Ground state of 24 particles with the Yukawa repulsion exp(−3r)/r in a hard-walled disc

24 identical classical particles are confined to the disc ρ ≤ 1 in 2 dimensions. Each of the 276 pairs adds v = exp(−3r)/r, with r the straight-line distance. Enclose the lowest energy E₀ over all configurations.

Bounds are rounded outwards (lower ones down, upper ones up). Gaps come from the printed bounds.

The tangent in r² at r = 1.44 gives v ≥ 0.033803 − 0.011848r² (rounded outwards). All points lie in a ball of squared radius 1, so Σ_pairs r² ≤ 576, and E₀ ≥ 2.5. A regular 24-gon at ρ = 1 has the distances 0.261, 0.518, 0.765, 1, 1.218, 1.414, 1.587, 1.732, 1.848, 1.932, 1.983, 2. Unrounded, they give v = 1.75, 0.409, 0.132, 0.0498, 0.0213, 0.0102, 0.00540, 0.00320, 0.00212, 0.00157, 0.00132, 0.00124, so E₀ ≤ 57.3.

The best of 600 numerical descents (no symmetry), with its particles grouped by ρ, and with distances and energies from the unrounded positions:
particles | ρ | azimuths φ (°) | nearest r | Σv within
1 | 0 | – | 0.536 | 0
7 | 0.537 | 31 82 134 185 237 288 339 | 0.465 | 4.680
16 | 1 | 0 22 45 67 90 112 135 157 180 203 225 248 270 293 315 337 | 0.388 | 15.635
Pairs between rows add 2.607 (1 with 2), 0.797 (1 with 3), 12.755 (2 with 3). The total, verified and rounded up, gives E₀ ≤ 36.474.

Let K(x, x′) = Σ_m K_m(ρ, ρ′) cos m(φ − φ′). If each K_m is a positive semidefinite form in a few functions of ρ, then Σ_ij K, with i = j included, is a sum of squares. Subtracting it and sharing the one-body terms among the pairs gives E₀ ≥ 276 min [v − 2K(x, x′) + W(x) + W(x′)] with W = −K(x, x)/23. With functions adapted to the trial configuration above, a semidefinite program picks K at sampled positions, and the minimum is then bounded rigorously on small cells that cover all positions. Its dual, the relaxed optimum, is a pair distribution that no configuration need have. The table gives its (uncertified) particle count and mean ρ in zones cut midway between the rows above. Gaps are relative to 24a|v′(a)| = 41.8, with a = 0.388 the median nearest distance.
functions for m = 0, 1, … | relaxed optimum | lower bound | gap | seconds
3 2 2 1 1 | 1.03 at 0.2, 1.1 at 0.34, 21.87 at 1 | 20.2 | 39% | 5.9
4 3 2 2 2 1 1 1 | 0.35 at 0.21, 4.6 at 0.42, 19.05 at 1 | 31.00 | 13% | 7.4
6 4 4 3 3 3 2 2 1 1 1 1 | 1 at ≈0, 6.05 at 0.52, 16.95 at 1 | 35.715 | 1.8% | 11
8 6 6 5 5 4 4 4 3 3 3 2 2 1 1 1 1 | 1 at ≈0, 6.52 at 0.53, 16.48 at 1 | 36.383 | 0.22% | 15
10 9 8 8 7 7 6 6 5 5 5 4 4 4 3 3 2 2 2 1 1 1 1 1 | 1 at ≈0, 6.51 at 0.53, 16.49 at 1 | 36.390 | 0.20% | 29

A harmonic costs nothing on a thin ring where its own sum vanishes. On the trial's largest row, the unrounded angles give Σ_ij cos m(φ − φ′) = 0, 6×10⁻⁵, 0, 0, 2×10⁻⁷, 0, 0.01, 0, 0.02, 0, 2×10⁻⁸, 3×10⁻⁸, 0, 0.003 for m = 1 to 14. Of the best kernel's gap of 0.084 (with shares from unrounded values), 40% is the trial's Σ_ij K, led by m = 0 (37%). Passing from sampled positions to whole cells loses 29%, and the rest is pairs above the minimum.

The number n of particles with ρ < 0.78125 is 8 in the trial and 7.51 in the best kernel's relaxed optimum. Once n is fixed, pairs with two, one or no particles there can have separate minima. For n = 8 a new kernel gives 28 × 0.158148 + 128 × 0.131633 + 120 × 0.126417 ≥ 36.447. One more kernel is made for n = 0 to 7 together and one for n = 9 to 24 together (30 s in all), and each n takes the best bound from any kernel, the earlier ones included:
n | E, at least
0 to 5 | 37.214
6 | 36.866
7 | 36.471
8 | 36.447
9 | 37.054
10 | 37.829
11 to 24 | 38.578
Bounds above 36.474 rule out all but n = 7 and 8 for a ground state. In all, 36.447 ≤ E₀ ≤ 36.474, a gap of 0.065% against the tangent's 81%.